The first gap of the optical superlattice 2.5 cos 2x − 1.5 cos 4x + 1.5 cos 6x − 4 cos 8x

An atom on the infinite line has H = −d²/dx² + V with V = 2.5 cos 2x − 1.5 cos 4x + 1.5 cos 6x − 4 cos 8x, of period π, in recoil units. Bound the gap between bands 1 and 2.

Bounds are rounded outwards (lower ones down, upper ones up). Percentages, and bounds on the gap for this V, come from the printed numbers.

V is even, so by Floquet theory gap n lies between the levels aₙ and bₙ that grow out of cos nx and sin nx. Here they are a₁ and b₁, of antiperiod π. Adding the amplitudes gives V ≥ v = −9.5.

a₁ is the lowest level among cos x, cos 3x, cos 5x, …, where
V cos x = 1.25 cos x + 0.5 cos 3x − 1.25 cos 7x − 2 cos 9x
V cos 3x = 0.5 cos x + 0.75 cos 3x − 0.75 cos 5x − 0.75 cos 7x + 0.75 cos 9x − 2 cos 11x
V cos 5x = −0.75 cos 3x + 1.25 cos 7x − 0.75 cos 9x + 0.75 cos 11x − 2 cos 13x
Twice the mean of f(H − E)g, for f and g up to cos 5x, is the matrix

  [2.25 − E, 0.5, 0]
  [0.5, 9.75 − E, −0.75]
  [0, −0.75, 25 − E]

At E = 2.22 its pivots in Gaussian elimination (exact in sign) are 0.0300, −0.803 and 23.5. As one is negative, min–max gives a₁ < 2.22. On the omitted waves H − E ≥ q² + v − E, where q ≥ 7 is the wave number. So the Schur complement is at least the matrix minus Σ uuᵀ/(q² + v − E), with u each wave's column of couplings. For the lower bound take E = 2.11:

omitted | u | denominator
cos 7x | (−1.25, −0.75, 1.25) | 49 − 9.5 − 2.11 = 37.39
cos 9x | (−2, 0.75, −0.75) | 81 − 9.5 − 2.11 = 69.39
cos 11x | (0, −2, 0.75) | 121 − 9.5 − 2.11 = 109.39
cos 13x | (0, 0, −2) | 169 − 9.5 − 2.11 = 157.39

The entries that change are
(1, 1): 0.14 − 1.5625/37.39 − 4/69.39 ≈ 0.04057
(1, 2): 0.5 − 0.9375/37.39 + 1.5/69.39 ≈ 0.49654
(1, 3): 0 + 1.5625/37.39 − 1.5/69.39 ≈ 0.02017
(2, 2): 7.64 − 0.5625/37.39 − 0.5625/69.39 − 4/109.39 ≈ 7.58028
(2, 3): −0.75 + 0.9375/37.39 + 0.5625/69.39 + 1.5/109.39 ≈ −0.70311
(3, 3): 22.89 − 1.5625/37.39 − 0.5625/69.39 − 0.5625/109.39 − 4/157.39 ≈ 22.80955

The pivots become 0.0406, 1.50 and 22.2. As none is negative, a₁ ≥ 2.11.

b₁ is the lowest level among sin x, sin 3x, sin 5x, …, where
V sin x = −1.25 sin x + 2 sin 3x − 1.5 sin 5x + 2.75 sin 7x − 2 sin 9x
V sin 3x = 2 sin x − 0.75 sin 3x + 3.25 sin 5x − 0.75 sin 7x + 0.75 sin 9x − 2 sin 11x
V sin 5x = −1.5 sin x + 3.25 sin 3x + 1.25 sin 7x − 0.75 sin 9x + 0.75 sin 11x − 2 sin 13x
Up to sin 5x the matrix is

  [−0.25 − E, 2, −1.5]
  [2, 8.25 − E, 3.25]
  [−1.5, 3.25, 25 − E]

At E = −0.88 its pivots are 0.630, 2.78 and −0.775. As one is negative, b₁ < −0.88. For the lower bound take E = −1.17:

omitted | u | denominator
sin 7x | (2.75, −0.75, 1.25) | 49 − 9.5 + 1.17 = 40.67
sin 9x | (−2, 0.75, −0.75) | 81 − 9.5 + 1.17 = 72.67
sin 11x | (0, −2, 0.75) | 121 − 9.5 + 1.17 = 112.67
sin 13x | (0, 0, −2) | 169 − 9.5 + 1.17 = 160.67

The entries that change are
(1, 1): 0.92 − 7.5625/40.67 − 4/72.67 ≈ 0.67901
(1, 2): 2 + 2.0625/40.67 + 1.5/72.67 ≈ 2.07135
(1, 3): −1.5 − 3.4375/40.67 − 1.5/72.67 ≈ −1.60516
(2, 2): 9.42 − 0.5625/40.67 − 0.5625/72.67 − 4/112.67 ≈ 9.36293
(2, 3): 3.25 + 0.9375/40.67 + 0.5625/72.67 + 1.5/112.67 ≈ 3.29411
(3, 3): 26.17 − 1.5625/40.67 − 0.5625/72.67 − 0.5625/112.67 − 4/160.67 ≈ 26.09395

The pivots become 0.679, 3.04 and 0.261. As none is negative, b₁ ≥ −1.17.

So 2.99 ≤ a₁ − b₁ ≤ 3.39. With other numbers of waves in each sector:

waves | b₁ | a₁ | uncertainty/gap | time
1 | [−2.6, −0.2] | [−0.6, 2.3] | 163% | 2 ms
2 | [−1.26, −0.69] | [2.117, 2.217] | 21% | 2 ms
3 | [−1.17, −0.88] | [2.117, 2.217] | 12% | 2 ms
4 | [−1.133, −1.059] | [2.127, 2.186] | 4.1% | 3 ms
5 | [−1.1251, −1.1209] | [2.13442, 2.13463] | 0.14% | 3 ms
6 | [−1.12478, −1.12427] | [2.134437, 2.134452] | 0.016% | 2 ms
7 | [−1.12476, −1.12464] | [2.134437, 2.134452] | 0.0041% | 2 ms
8 | [−1.124755, −1.124740] | [2.1344375, 2.1344472] | 0.00076% | 3 ms

The gap therefore lies in [3.2591775, 3.2592022].

A band's Wannier function is centred on x = 0 if its two edges have the same parity, and on π/2 otherwise (Kohn, Zak). Certified with up to 24 waves, and rounded outwards:

band | bottom | top | centre
1 | a₀ ≥ −1.29 | b₁ ≤ −1.12 | π/2
2 | a₁ ≥ 2.13 | a₂ ≤ 3.67 | 0
3 | b₂ ≥ 4.63 | b₃ ≤ 8.19 | 0

Changing one amplitude:

amplitude of cos 8x | a₁ − b₁
4 | [2.82, 2.83]
0 | [3.03, 3.04]
−2 | [3.14, 3.15]
−4 | [3.25, 3.26]
−8 | [3.48, 3.49]
−12 | [3.72, 3.73]